Five particles on a line with contact forces, of masses 1, 1, 1, 1 and 1

In the 1D continuum (ħ = 1), five particles with masses 1, 1, 1, 1 and 1 have
H = p₁²/2 + p₂²/2 + p₃²/2 + p₄²/2 + p₅²/2 − δ(x₁₄) − δ(x₁₅) − δ(x₂₄) − δ(x₂₅) − δ(x₃₄) − δ(x₃₅) − δ(x₄₅).
E is the bottom of the spectrum at zero total momentum, with no exchange symmetry imposed. Here xᵢⱼ = xᵢ − xⱼ.

Final and intermediate bounds are rounded outwards (lower ones down, upper ones up). Percentage gaps come from the printed bounds.

1. Pairs. If the momentum k is conjugate to a separation x, the lowest level of ak² − gδ(x) is −g²/(4a). A sum of such terms is at least the sum of their minima, and repulsions can be dropped. If each particle splits its kinetic energy equally among its attractive pairs, they get a = 3/8, 3/8, 3/8, 3/8, 3/8, 3/8, 1/4, and E ≥ −(6/(3/8) + 1/(1/4))/4 = −5.

2. Local energy. The kinks of ψ = exp(−(1/2)(|x₁₄| + |x₁₅| + |x₂₄| + |x₂₅| + |x₃₄| + |x₃₅| + |x₄₅|)) cancel every δ. With the particles in a given order, ψ decays along each gap at a rate that sums the coefficients across it. Let Q = Σ (change of rate at a particle)²/(its mass). With rates in units of 1/2, Hψ/ψ = −(1/8)Q. Up to symmetry, with relative multiplicities marked ×, the orders are
12345 (×2): rates 2, 4, 6, 4; Q = 2² + 2² + 2² + 2² + 4² = 32
12435 (×2): rates 2, 4, 4, 4; Q = 2² + 2² + 4² = 24
12453 (×2): rates 2, 4, 4, 2; Q = 2² + 2² + 2² + 2² = 16
14235 (×2): rates 2, 4, 4, 4; Q = 2² + 2² + 4² = 24
14253: rates 2, 4, 4, 2; Q = 2² + 2² + 2² + 2² = 16
41235: rates 4, 4, 4, 4; Q = 4² + 4² = 32
By Barta's inequality a worst order, 12345, gives E ≥ −(1/8)·32 = −4.

3. The same ψ as a trial state. An order's weight is its relative multiplicity (1 unless marked) over the product of its rates:
Σ weights = 2/192 + 2/128 + 2/64 + 2/128 + 1/64 + 1/256 = 71/768 ≤ 0.092448,
Σ weights·Q = 64/192 + 48/128 + 32/64 + 48/128 + 16/64 + 32/256 = 47/24 ≥ 1.9583,
so E ≤ −(1/8)·1.9583/0.092448 ≤ −2.647.

Result: −4 ≤ E ≤ −2.647. Relative to the trial state's total binding, 2.647, the gaps are 88.9% (equal shares) and 51.1% (local energy). Orders equivalent to 12345 hold 11.3% of ψ², and those equivalent to 12453, with the largest weight, hold 33.8%.

The same argument bounds each pair of fragments. Their largest Q add up to one of these values, each shown for one split:
2345 and 1: 2² + 2² + 1² + 3² = 18
1235 and 4: 1² + 1² + 1² + 3² = 12
345 and 12: 2² + 2² = 8
123 and 45: 1² + 1² = 2
So the break-up threshold is at least −(1/8)·18 = −2.25, and the cluster is bound by at least 0.397.

Second case. Five particles with masses 1, 1, 1, 1 and 1 have
H = p₁²/2 + p₂²/2 + p₃²/2 + p₄²/2 + p₅²/2 − δ(x₁₂) − δ(x₁₃) − 2δ(x₁₄) − 2δ(x₁₅) − δ(x₂₃) − 2δ(x₂₄) − 2δ(x₂₅) − 2δ(x₃₄) − 2δ(x₃₅) − 4δ(x₄₅).

1. Pairs. If each particle splits its kinetic energy equally among its pairs, they get a = 1/4, 1/4, 1/4, 1/4, 1/4, 1/4, 1/4, 1/4, 1/4, 1/4, and E ≥ −(3/(1/4) + 6·4/(1/4) + 16/(1/4))/4 = −43.

2. Local energy. The kinks of ψ = exp(−(1/2)(|x₁₂| + |x₁₃| + 2|x₁₄| + 2|x₁₅| + |x₂₃| + 2|x₂₄| + 2|x₂₅| + 2|x₃₄| + 2|x₃₅| + 4|x₄₅|)) cancel every δ. With rates in units of 1/2, Hψ/ψ = −(1/8)Q. Up to symmetry, with relative multiplicities marked ×, the orders are
12345 (×2): rates 6, 10, 12, 10; Q = 6² + 4² + 2² + 2² + 10² = 160
12435 (×2): rates 6, 10, 12, 10; Q = 6² + 4² + 2² + 2² + 10² = 160
12453 (×2): rates 6, 10, 12, 6; Q = 6² + 4² + 2² + 6² + 6² = 128
14235 (×2): rates 6, 12, 12, 10; Q = 6² + 6² + 2² + 10² = 176
14253: rates 6, 12, 12, 6; Q = 6² + 6² + 6² + 6² = 144
41235: rates 10, 12, 12, 10; Q = 10² + 2² + 2² + 10² = 208
By Barta's inequality the worst order, 41235, gives E ≥ −(1/8)·208 = −26.

3. The same ψ as a trial state.
Σ weights = 2/7200 + 2/7200 + 2/4320 + 2/8640 + 1/5184 + 1/14400 = 49/32400 ≤ 0.0015124,
Σ weights·Q = 320/7200 + 320/7200 + 256/4320 + 352/8640 + 144/5184 + 208/14400 = 52/225 ≥ 0.23111,
so E ≤ −(1/8)·0.23111/0.0015124 ≤ −19.10.

Result: −26 ≤ E ≤ −19.10. Relative to the trial state's total binding, 19.10, the gaps are 125% (equal shares) and 36.1% (local energy). Orders equivalent to 41235 hold 4.6% of ψ², and those equivalent to 12453, with the largest weight, hold 30.6%.

The same argument bounds each pair of fragments. Their largest Q add up to one of these values, each shown for one split:
2345 and 1: 8² + 1² + 1² + 8² = 130
1235 and 4: 4² + 2² + 6² = 56
345 and 12: 6² + 6² + 1² + 1² = 74
235 and 14: 3² + 1² + 4² + 2² + 2² = 34
123 and 45: 2² + 2² + 4² + 4² = 40
So the break-up threshold is at least −(1/8)·130 = −16.25, and the cluster is bound by at least 2.85.

Third case. Five particles with masses 1, 1, 1, 1 and 1 have
H = p₁²/2 + p₂²/2 + p₃²/2 + p₄²/2 + p₅²/2 + δ(x₁₂) + δ(x₁₃) − 4δ(x₁₄) − 4δ(x₁₅) + δ(x₂₃) − 4δ(x₂₄) − 4δ(x₂₅) − 4δ(x₃₄) − 4δ(x₃₅).

1. Pairs. If each particle splits its kinetic energy equally among its attractive pairs, they get a = 5/12, 5/12, 5/12, 5/12, 5/12, 5/12, and E ≥ −(6·16/(5/12))/4 = −57.6.

2. Local energy. The kinks of ψ = exp(−(1/2)(−|x₁₂| − |x₁₃| + 4|x₁₄| + 4|x₁₅| − |x₂₃| + 4|x₂₄| + 4|x₂₅| + 4|x₃₄| + 4|x₃₅|)) cancel every δ. With rates in units of 1/2, Hψ/ψ = −(1/8)Q. Up to symmetry, with relative multiplicities marked ×, the orders are
12345 (×2): rates 6, 14, 24, 12; Q = 6² + 8² + 10² + 12² + 12² = 488
12435 (×2): rates 6, 14, 10, 12; Q = 6² + 8² + 4² + 2² + 12² = 264
12453 (×2): rates 6, 14, 10, 6; Q = 6² + 8² + 4² + 4² + 6² = 168
14235 (×2): rates 6, 10, 10, 12; Q = 6² + 4² + 2² + 12² = 200
14253: rates 6, 10, 10, 6; Q = 6² + 4² + 4² + 6² = 104
41235: rates 12, 10, 10, 12; Q = 12² + 2² + 2² + 12² = 296
By Barta's inequality the worst order, 12345, gives E ≥ −(1/8)·488 = −61.

3. The same ψ as a trial state.
Σ weights = 2/24192 + 2/10080 + 2/5040 + 2/7200 + 1/3600 + 1/14400 ≤ 0.0013030,
Σ weights·Q = 976/24192 + 528/10080 + 336/5040 + 400/7200 + 104/3600 + 296/14400 ≥ 0.26439,
so E ≤ −(1/8)·0.26439/0.0013030 ≤ −25.36.

Result: −57.6 ≤ E ≤ −25.36. Relative to the trial state's total binding, 25.36, the gaps are 127% (equal shares) and 141% (local energy). Orders equivalent to 12345 hold 6.3% of ψ², and those equivalent to 12453, with the largest weight, hold 30.5%.

The same argument bounds each pair of fragments. Their largest Q (0 for one without attraction) add up to one of these values, each shown for one split:
2345 and 1: 7² + 9² + 8² + 8² = 258
1235 and 4: 2² + 4² + 6² + 12² = 200
345 and 12: 8² + 4² + 4² = 96
235 and 14: 3² + 5² + 8² + 4² + 4² = 130
123 and 45: 0
So the break-up threshold is at least −(1/8)·258 = −32.25, which is too low for −25.36 to prove binding.